A local energy with a node for a well with an algebraic tail in two dimensions

(a) A particle in two dimensions has H = −∇² + V with V = −8/(1 + r²) (ħ²/2m = 1). E₀ < E₁ < … are its levels among radial states. Bound the excited level E₁.
(b) As in (a), with V = −12/(1 + r²).
(c) As in (a), with V = −20/(1 + r²).

Bounds are rounded outwards (lower ones down, upper ones up). Gaps and percentages come from the rounded numbers as printed.

(a) Here ∇²ψ = ψ″ + ψ′/r, with weight r. Put y = 1/(1 + r²) ∈ (0, 1], so that y′ = −2ry², r² = 1/y − 1 and V = −8y.

Let ξ = P exp(−∫W dr) have one node. States that vanish at ξ's node form a subspace of codimension one, on which Barta's argument works on each side, so E₁ ≥ inf U with U = Hξ/ξ = V + div W − W² + (2WP′ − ∇²P)/P and div W = W′ + W/r. W is chosen to cancel the pole, and primes mean d/dr.

Take P = y − 2/3 and W = ry. Then
  2WP′ − ∇²P = 12y³ − 8y² = 12y²(y − 2/3)
  V + div W − W² = 3y² − 9y
  U = 15y² − 9y
  U + 27/20 = 27/20 − 9y + 15y² = 15(y − 3/10)² ≥ 0
so E₁ ≥ −27/20 = −1.35.

Take P = y − 7/12 and W = r(88y/45 − 8y²/3). Then
  2WP′ − ∇²P = −532y²/45 + 1192y³/45 − 32y⁴/3 = (304y²/15 − 32y³/3)(y − 7/12)
  V + div W − W² = −23944y/2025 + 47584y²/2025 − 3808y³/135 + 64y⁴/9
  U = −23944y/2025 + 88624y²/2025 − 5248y³/135 + 64y⁴/9
  U + 24/25 = (y − 1/6)²[(1 − y)(3968/135 − 64y/9) + 2039/2025] + (y − 457/1350)² + 148/151875 ≥ 0
so E₁ ≥ −24/25 = −0.96.

Upper bound. The eigenvalues of H on any two-dimensional subspace, its Ritz values, lie above E₀ and E₁ in turn. Take φ = y^(2/3) and the orthogonal χ = (y − 1/4)φ. Matrix elements are taken as (g, Hh) = ∫(g′h′ + Vgh). Averaging over the normalized φ², ⟨yⁿ⁺¹⟩/⟨yⁿ⟩ = (3n + 1)/(3n + 4), so ⟨y⟩ = 1/4, ⟨y²⟩ = 1/7, ⟨y³⟩ = 1/10 and ⟨y⁴⟩ = 1/13. Then
  (φ, Hφ) = ⟨−56y/9 − 16y²/9⟩ = −14/9 − 16/63 = −38/21
  (φ, Hχ) = ⟨14y/9 − 28y²/9 − 40y³/9⟩ = 7/18 − 4/9 − 4/9 = −1/2
  (χ, Hχ) = ⟨−7y/18 + 5y²/3 + 16y³/3 − 100y⁴/9⟩ = −7/72 + 5/21 + 8/15 − 100/117 = −657/3640
  ‖χ‖² = ⟨1/16 − y/2 + y²⟩ = 1/16 − 1/8 + 1/7 = 9/112
The Ritz values solve (E + 38/21)(E + 146/65) = 28/9, so E₀ ≤ −2768/1365 − √((298/1365)² + 28/9) < −3.80 and E₁ ≤ −2768/1365 + √((298/1365)² + 28/9) < −0.25.

So −0.96 ≤ E₁ ≤ −0.25, a gap of 21% of the spacing E₁ − E₀ (3.34). Numerically (uncertified) E₁ ≈ −0.589. On the same scale the lower bounds −1.35 and −0.96 miss it by 23% and 11%, and the upper by 10%.

(b) Put y = 1/(1 + r²) ∈ (0, 1], so that y′ = −2ry², r² = 1/y − 1 and V = −12y.

Take P = y − 2/3 and W = ry. Then
  2WP′ − ∇²P = 12y³ − 8y² = 12y²(y − 2/3)
  V + div W − W² = 3y² − 13y
  U = 15y² − 13y
  U + 17/6 = 17/6 − 13y + 15y² = 15(y − 13/30)² + 1/60 ≥ 0
so E₁ ≥ −17/6 > −2.84.

Upper bound. Take φ = y and the orthogonal χ = (y − 1/2)φ. Averaging over the normalized φ², ⟨yⁿ⁺¹⟩/⟨yⁿ⟩ = (n + 1)/(n + 2), so ⟨y⟩ = 1/2, ⟨y²⟩ = 1/3, ⟨y³⟩ = 1/4 and ⟨y⁴⟩ = 1/5. Then
  (φ, Hφ) = ⟨−8y − 4y²⟩ = −4 − 4/3 = −16/3
  (φ, Hχ) = ⟨4y − 2y² − 8y³⟩ = 2 − 2/3 − 2 = −2/3
  (χ, Hχ) = ⟨−2y + 3y² + 12y³ − 16y⁴⟩ = −1 + 1 + 3 − 16/5 = −1/5
  ‖χ‖² = ⟨1/4 − y + y²⟩ = 1/4 − 1/2 + 1/3 = 1/12
The Ritz values solve (E + 16/3)(E + 12/5) = 16/3, so E₀ ≤ −58/15 − √((22/15)² + 16/3) < −6.60 and E₁ ≤ −58/15 + √((22/15)² + 16/3) = 2√421/15 − 58/15 < −1.13.

So −2.84 ≤ E₁ ≤ −1.13, a gap of 33% of the spacing E₁ − E₀ (5.20). Numerically (uncertified) E₁ ≈ −1.519. On the same scale the lower bound misses it by 25%, and the upper by 7.5%.

(c) Put y = 1/(1 + r²) ∈ (0, 1], so that y′ = −2ry², r² = 1/y − 1 and V = −20y.

Take P = y − 3/4 and W = 2ry. Then
  2WP′ − ∇²P = 16y³ − 12y² = 16y²(y − 3/4)
  V + div W − W² = 8y² − 24y
  U = 24y² − 24y
  U + 6 = 6 − 24y + 24y² = 24(y − 1/2)² ≥ 0
so E₁ ≥ −6.

Upper bound. Take φ = y^(3/2) and the orthogonal χ = (y − 2/3)φ. Averaging over the normalized φ², ⟨yⁿ⁺¹⟩/⟨yⁿ⟩ = (n + 2)/(n + 3), so ⟨y⟩ = 2/3, ⟨y²⟩ = 1/2, ⟨y³⟩ = 2/5 and ⟨y⁴⟩ = 1/3. Then
  (φ, Hφ) = ⟨−11y − 9y²⟩ = −22/3 − 9/2 = −71/6
  (φ, Hχ) = ⟨22y/3 + y² − 15y³⟩ = 44/9 + 1/2 − 6 = −11/18
  (χ, Hχ) = ⟨−44y/9 + 8y²/3 + 25y³ − 25y⁴⟩ = −88/27 + 4/3 + 10 − 25/3 = −7/27
  ‖χ‖² = ⟨4/9 − 4y/3 + y²⟩ = 4/9 − 8/9 + 1/2 = 1/18
The Ritz values solve (E + 71/6)(E + 14/3) = 121/18, so E₀ ≤ −33/4 − √((43/12)² + 121/18) = −33/4 − √313/4 < −12.67 and E₁ ≤ −33/4 + √((43/12)² + 121/18) = √313/4 − 33/4 < −3.82.

So −6.00 ≤ E₁ ≤ −3.82, a gap of 26% of the spacing E₁ − E₀ (8.51). Numerically (uncertified) E₁ ≈ −4.260. On the same scale the lower bound misses it by 20%, and the upper by 5.2%.